Sharing out the kinetic energy in H₄³⁺ as a kite

Nuclei 1,2 (charge 1) are at height z = 0, 0.6 from the z axis, at azimuths 0° and 180°; nucleus 3 (charge 1) is at (0,0,1.92); nucleus 4 (charge 1) is at (0,0,−1.44). They are held fixed. An electron in ℝ³, at distances r₁, …, r₄ from them, has H = −½Δ − 1/r₁ − 1/r₂ − 1/r₃ − 1/r₄ in atomic units. How well do fragments of fewer than 4 nuclei bound its ground energy E from below?

Bounds are rounded outwards (lower ones down, upper ones up). Gaps, and the percentages of them closed, come from the printed bounds.

The point group C₂v makes the sites within {1,2} equivalent. The distances are
site | to 1 | to 2 | to 3 | to 4
1 | 0 | 1.2 | 2.01 | 1.56
3 | 2.01 | 2.01 | 0 | 3.36
4 | 1.56 | 1.56 | 3.36 | 0

If H is an average of Hamiltonians with charges on fewer sites, E is at least the average of their ground energies, since H's ground state is a trial state for each of these fragments. If each fragment's weight is shared among its images under C₂v, it's enough to match the total charges 2 on {1,2}, 1 on {3} and 1 on {4}. Single atoms do best with charge 4 each and the weights 1/2, 1/4 and 1/4, which gives E ≥ −8. For more sites, a search with linear programs picks weights, and charges in steps of 0.25. Pairs are certified in spheroidal coordinates, larger fragments by Birman–Schwinger.

With nearest-neighbour pairs:
−½Δ − 2/r₁ − 2/r₃ (sites 2.01 apart) ≥ −3.177, weight 1/2
−½Δ − 2/r₁ − 2/r₄ (sites 1.56 apart) ≥ −3.576, weight 1/2
The charges add up: (1/2)(2) + (1/2)(2) = 2 on {1,2}; (1/2)(2) = 1 on {3}; (1/2)(2) = 1 on {4}. So E ≥ −(1/2)(3.177) − (1/2)(3.576) ≥ −3.377.

With all pairs:
−½Δ − 2/r₁ − 2/r₂ (sites 1.2 apart) ≥ −4.053, weight 1/2
−½Δ − 2/r₃ − 2/r₄ (sites 3.36 apart) ≥ −2.624, weight 1/2
The charges add up: (1/2)(4) = 2 on {1,2}; (1/2)(2) = 1 on {3}; (1/2)(2) = 1 on {4}. So E ≥ −(1/2)(4.053) − (1/2)(2.624) ≥ −3.339.

With triples:
−½Δ − 1.25/r₁ − 1.25/r₂ − 1.25/r₃ (sites 1.2, 2.01, 2.01 apart) ≥ −2.638, weight 19/80
−½Δ − 1.25/r₁ − 1.25/r₂ − 1.25/r₄ (sites 1.2, 1.56, 1.56 apart) ≥ −2.884, weight 13/40
−½Δ − 1.25/r₁ − 1.5/r₃ − 1.25/r₄ (sites 2.01, 1.56, 3.36 apart) ≥ −2.423, weight 1/4
−½Δ − 1.5/r₁ − 1.75/r₃ − 1.5/r₄ ≥ −3.086, weight 3/16
The charges add up: (19/80)(2.5) + (13/40)(2.5) + (1/4)(1.25) + (3/16)(1.5) = 2 on {1,2}; (19/80)(1.25) + (1/4)(1.5) + (3/16)(1.75) = 1 on {3}; (13/40)(1.25) + (1/4)(1.25) + (3/16)(1.5) = 1 on {4}. So E ≥ −(19/80)(2.638) − (13/40)(2.884) − (1/4)(2.423) − (3/16)(3.086) ≥ −2.749.

All 4 nuclei together, with 14 Sturmian shells each, give −2.5662 ≤ E ≤ −2.5640 in 2.8 s. Gaps are measured from −2.5640.
fragments | site sets tried | lower | gap/(−E) | previous gap closed | added time
atoms | 3 | −8 | 212% | – | –
nearest-neighbour pairs | 3 | −3.377 | 32% | 85% | 0.3 s
all pairs | 4 | −3.339 | 30% | 5% | 0.1 s
triples | 3 | −2.749 | 7.2% | 76% | 25 s

By weight, the chosen pairs are 2.28 apart, against 1.95 over all 6 pairs. Searching again without one pair and its equivalents takes −3.339 to −3.377 for {1,2} and −3.377 for {3,4}. The pair bound lets each fragment choose its own state, with these uncertified moments:
state | ⟨−½Δ⟩ | ⟨1/r⟩ at 1,2 | ⟨1/r⟩ at 3 | ⟨1/r⟩ at 4
{1,2}, charges 2, 2 | 2.14 | 1.55 | – | –
{3,4}, charges 2, 2 | 1.88 | – | 1.13 | 1.13
all 4 | 0.93 | 1.11 | 0.508 | 0.770
On average they pay 2.01 of kinetic energy for 5.35 of attraction, where the real state pays 0.93 for 3.5.

The nuclei repel by at least 3.407, so the −3.377 from nearest-neighbour pairs, unlike the atoms' bound, puts this geometry above −0.5, the energy of hydrogen and 3 distant bare nuclei.